Sharing out the kinetic energy in LiH₂⁴⁺ as a bent triatomic

Nuclei 1–3, of charges 1, 3, 1, are fixed in the xy plane with R₁₂ = 1, R₂₃ = 1.5 and an angle of 90° at 2, which the x axis bisects. An electron in ℝ³, at distances r₁, r₂, r₃ from them, has H = −½Δ − 1/r₁ − 3/r₂ − 1/r₃ in atomic units. How well do fragments of fewer than 3 nuclei bound its ground energy E from below?

Bounds are rounded outwards (lower ones down, upper ones up). Gaps, and the percentages of them closed, come from the printed bounds.

The point group is Cs, and no two sites are equivalent. The distances are
site | to 1 | to 2 | to 3
1 | 0 | 1 | 1.80
2 | 1 | 0 | 1.5
3 | 1.80 | 1.5 | 0

If H is an average of Hamiltonians with charges on fewer sites, E is at least the average of their ground energies, since H's ground state is a trial state for each of these fragments. Single atoms do best with charge 5 each and the weights 1/5, 3/5 and 1/5, which gives E ≥ −12.5. For more sites, a search with linear programs picks weights, and charges in steps of 0.5. Pairs are certified in spheroidal coordinates.

With nearest-neighbour pairs:
−½Δ − 1.5/r₁ − 3/r₂ (sites 1 apart) ≥ −6.065, weight 2/5
−½Δ − 2/r₁ − 3/r₂ ≥ −6.651, weight 1/5
−½Δ − 3/r₂ − 2.5/r₃ (sites 1.5 apart) ≥ −6.249, weight 2/5
The charges add up: (2/5)(1.5) + (1/5)(2) = 1 on {1}; (2/5)(3) + (1/5)(3) + (2/5)(3) = 3 on {2}; (2/5)(2.5) = 1 on {3}. So E ≥ −(2/5)(6.065) − (1/5)(6.651) − (2/5)(6.249) ≥ −6.256.

With all pairs allowed, the search finds nothing better than −6.256.

All 3 nuclei together, with 12 Sturmian shells each, give −6.204 ≤ E ≤ −6.171 in 1.8 s. Gaps are measured from −6.171.
fragments | site sets tried | lower | gap/(−E) | previous gap closed | added time
atoms | 3 | −12.5 | 103% | – | –
nearest-neighbour pairs | 2 | −6.256 | 1.4% | 99% | 0.3 s
all pairs | 3 | −6.256 | 1.4% | 0% | 80 ms

By weight, the chosen pairs are 1.20 apart, against 1.43 over all 3 pairs. Searching again without one pair takes −6.256 to −8.574 for {2,3} and −8.573 for {1,2}. The pair bound lets each fragment choose its own state, with these uncertified moments:
state | ⟨−½Δ⟩ | ⟨1/r⟩ at 1 | ⟨1/r⟩ at 2 | ⟨1/r⟩ at 3
{1,2}, charges 1.5, 3 | 4.42 | 1.12 | 2.94 | –
{1,2}, charges 2, 3 | 4.30 | 1.24 | 2.83 | –
{2,3}, charges 3, 2.5 | 4.19 | – | 2.80 | 0.816
all 3 | 4.5 | 1.05 | 2.98 | 0.677

The nuclei repel by at least 5.554, so the −6.256 from nearest-neighbour pairs, unlike the atoms' bound, puts this geometry above −4.5, the energy of Li²⁺ and 2 distant bare nuclei.